A moment bootstrap for the t–J model on a chain with triangles, four-rings and four sites per cell at n = 3/4

Spin-½ electrons move on an infinite one-dimensional lattice with sites A, B, C and D in each cell, and the operators c are projected so that no site is doubly occupied. Each cell's bonds, with the far end's cell offset in brackets, are of five types:
  α: A–B, A–D
  β: A–C
  γ: B–D
  δ: A–A(1)
  ζ: C–C(1)
Coordination numbers are 5 for A, 2 for B and D, and 3 for C.

  H = Σ_bonds [−t T_ij + J(S_i·S_j − (1/4) n_i n_j)],

with T_ij = Σ_σ (c†_iσ c_jσ + h.c.), n_i = n_i↑ + n_i↓ and S_i the spin at i. Here t = 1 and J = 0.4. There are n = 3/4 electrons per site, or 3 per cell, and e is the ground-state energy per site. Which families of operators raise the lower bound on e most?

Bounds on e are rounded outwards (lower ones down, upper ones up). Gaps and percentages come from the rounded bounds.

For any operators O_a, the matrix ⟨O_a† O_b⟩ is positive semidefinite. The expectation values (moments) of a ground state averaged over the symmetries of H obey this. So the least energy of all symmetric moments that do, and that have the given density, is a lower bound, which a sum of squares certifies. Sites are named by position, so B1 is site B of cell 1. The equations of motion
  [c↑(A1), H] = −[c↑(A0) + c↑(B1) + c↑(C1) + c↑(D1) + c↑(A2)] − 0.1 [n(A0) + n(B1) + n(C1) + n(D1) + n(A2)] c↑(A1) + 0.2([S(A0) + S(B1) + S(C1) + S(D1) + S(A2)]·σ c(A1))↑ + 0.5 n(A1) [c↑(A0) + c↑(B1) + c↑(C1) + c↑(D1) + c↑(A2)] − (S(A1)·σ [c(A0) + c(B1) + c(C1) + c(D1) + c(A2)])↑,
  [c↑(B0), H] = −[c↑(A0) + c↑(D0)] − 0.1 [n(A0) + n(D0)] c↑(B0) + 0.2([S(A0) + S(D0)]·σ c(B0))↑ + 0.5 n(B0) [c↑(A0) + c↑(D0)] − (S(B0)·σ [c(A0) + c(D0)])↑,
  [c↑(C1), H] = −[c↑(C0) + c↑(A1) + c↑(C2)] − 0.1 [n(C0) + n(A1) + n(C2)] c↑(C1) + 0.2([S(C0) + S(A1) + S(C2)]·σ c(C1))↑ + 0.5 n(C1) [c↑(C0) + c↑(A1) + c↑(C2)] − (S(C1)·σ [c(C0) + c(A1) + c(C2)])↑
suggest which O to try, with σ the Pauli matrices.

Positive density matrices on single bonds, kept throughout, give e ≥ −1.0941. At that optimum the amplitudes g = ⟨c†_i↑ c_j↑⟩ around site A have Σg² = 2 × 0.119² + 0.180² + 2 × 0.212² ≈ 0.151, within Pauli's limit ⟨n↑⟩(1 − ⟨n↑⟩) = 0.288 × 0.712 ≈ 0.205. Operators are taken from windows: those of radius 0 to 4, counted in bonds, around the site C0 hold 1, 4, 10, 18 and 26 sites. Taking as O every c_i and c†_i in the largest window gives −1.0406. That optimum has Σg² = 2 × 0.117² + 0.137² + 2 × 0.122² ≈ 0.076. The site is empty, spin up or spin down with probabilities 0.273, 0.3635 and 0.3635, and Cauchy–Schwarz limits Σg² to 0.273 × 0.3635 ≈ 0.099. With windows of radius 0, 1, 2, 3 and 4 this bound is −1.0941, −1.0941, −1.0554, −1.0431 and −1.0406.

Upper bounds come from trial states. Uncorrelated sites, filled at random, have energy −27/320. A Fermi sea with one fixed spin direction on each site (a net spin of 0.12 per site, densities that differ by up to 0.18 on equivalent sites) gives e ≤ −0.5155. Matrix-product states of bond dimension 16, 40 and 100 give e ≤ −0.7786, −0.7858 and −0.7875. A gap is the distance from a lower bound to −0.7875, relative to the energy −27/320 + 0.7875 ≈ 0.7031 gained over the uncorrelated sites.

Each round now tries every remaining family and keeps the best. One-site operators fill the window of radius 3, and the others that of radius 2, which has 12 bonds. Here a pair i, j is a bond; a triple i, j, k is any three connected sites; l is two bonds from i; ñ_i = n_i − 2/3. Adjoints and all spin components are included. The 5-site ρ is the density matrix of the sites A0 B0 C0 D0 A1 and A0 B0 C0 D0 C1. A ground state also has ⟨[H, O]⟩ = 0, which is tried for number-conserving O of low degree whose equation needs no new moments. Trials above a size limit were skipped. Each entry is the rise of the rounded lower bound, in percent of the distance 0.2531 from −1.0406 to the upper bound, and 0 stands for anything under 0.05.
family | new moments at first | round 1 | round 2 | round 3 | round 4 | round 5
{n_i, S_i, c†_i c_j} | 214 | 55.4 | 0.4 | 0.5 | 0.1 | 0
c_i c_j | 47 | 0 | 0.7 | 0.2 | 0 | 0
ñ_i c_j | 177 | 22.6 | 1.7 | 1.3 | kept | kept
S_i c_j | 241 | 84.6 | kept | kept | kept | kept
S_i S_j | 59 | 18.7 | 0 | 0 | 0 | 0
ñ_i ñ_j c_k | 791 | 5.9 | 1.2 | not tried | not tried | not tried
c_i c_j c_k | 476 | 0 | 0 | 0.2 | 0.1 | 0.1
c†_i c_l | 124 | 0 | 0 | 0 | 0 | 0
ñ_i c_l | 259 | 0 | 0.1 | 1.0 | not tried | not tried
S_i c_l | 362 | 0.6 | 2.7 | kept | kept | kept
S_i S_l | 91 | 0 | 0 | 0 | 0 | 0
5-site ρ | 591 | 59.1 | 1.7 | 1.1 | not tried | not tried
⟨[H, O]⟩ = 0 | 0 | no equations | no equations | 0.4 | 1.0 | kept
Once S_i c_j is in, the gain from S_i c_l grows from 0.6% to 2.7%. Once S_i c_l is in, the gain from ñ_i c_l grows from 0.1% to 1.0%. Most of what 5-site ρ offered in round 1 is also supplied by S_i c_j. Most of what {n_i, S_i, c†_i c_j} offered in round 1 is also supplied by S_i c_j.

In the ladder each row adds to those above it. The last columns are some uncertified means at one optimum. Sums and limits use their unrounded values.
added | moments | largest matrix | seconds for this solve alone | lower bound | gap | S_i·S_j on α | T_ij on β | T_ij on γ | T_ij on δ | T_ij on ζ | Σg² | its Cauchy–Schwarz limit
bonds only | 18 | 2 | <0.1 | −1.0941 | 44% | −0.331 | 0.721 | 0.269 | 0.848 | 0.613 | 0.151 | 0.122
c_i | 57 | 26 | <0.1 | −1.0406 | 36% | −0.386 | 0.549 | 0.451 | 0.487 | 0.553 | 0.076 | 0.099
S_i c_j | 298 | 50 | 0.2 | −0.8266 | 5.6% | −0.157 | 0.355 | 0.458 | 0.317 | 0.367 | 0.054 | 0.111
S_i c_l | 857 | 82 | 1 | −0.8197 | 4.6% | −0.155 | 0.351 | 0.453 | 0.323 | 0.357 | 0.054 | 0.111
ñ_i c_j | 1236 | 106 | 3 | −0.8165 | 4.1% | −0.153 | 0.346 | 0.451 | 0.329 | 0.357 | 0.054 | 0.111
⟨[H, O]⟩ = 0 | 1236 | 106 | 3 | −0.8139 | 3.8% | −0.144 | 0.363 | 0.419 | 0.342 | 0.358 | 0.056 | 0.115
c_i c_j c_k | 1528 | 106 | 4 | −0.8136 | 3.7% | −0.143 | 0.364 | 0.417 | 0.342 | 0.362 | 0.056 | 0.115
A spin with five neighbours has Σ_j S_i·S_j ≥ −1.75. In the row 'c_i', site A holds a spin with probability 0.727, which allows −1.272, yet the sum is −1.837. The later rows respect this to 0.01 at that site.

From the bound −0.8136 after round 5, leaving out S_i c_j costs 0.1686; c_i costs 0.0800; S_i c_l costs 0.0055; ñ_i c_j costs 0.0047; ⟨[H, O]⟩ = 0 costs 0.0026; c_i c_j c_k costs 0.0003.

The gap 0.0261 of the best bound splits among the terms of H by the difference of their uncertified means:
term | coefficient per site | mean in the bound | in the best trial state | part of the gap
T_ij on α bonds | −0.5 | 0.5152 | 0.5485 | −0.0167
S_i·S_j on α bonds | 0.2 | −0.1434 | −0.1669 | −0.0047
n_i n_j on α bonds | −0.05 | 0.4425 | 0.4154 | 0.0014
T_ij on β bonds | −0.25 | 0.3643 | 0.3543 | 0.0025
S_i·S_j on β bonds | 0.1 | −0.0931 | −0.0670 | 0.0026
n_i n_j on β bonds | −0.025 | 0.4677 | 0.5144 | −0.0012
T_ij on γ bonds | −0.25 | 0.4173 | 0.4814 | −0.0160
S_i·S_j on γ bonds | 0.1 | −0.4354 | −0.3869 | 0.0049
n_i n_j on γ bonds | −0.025 | 0.5806 | 0.5159 | 0.0016
T_ij on δ bonds | −0.25 | 0.3419 | 0.2671 | 0.0187
S_i·S_j on δ bonds | 0.1 | −0.0490 | −0.0254 | 0.0024
n_i n_j on δ bonds | −0.025 | 0.3846 | 0.4018 | −0.0004
T_ij on ζ bonds | −0.25 | 0.3618 | 0.2191 | 0.0357
S_i·S_j on ζ bonds | 0.1 | −0.2579 | −0.2749 | −0.0017
n_i n_j on ζ bonds | −0.025 | 0.5803 | 0.6984 | −0.0030

Result: −0.8136 ≤ e ≤ −0.7875, a gap of 3.7%. The best mean-field energy found, −0.5155, is too high by 0.2720 to 0.2981.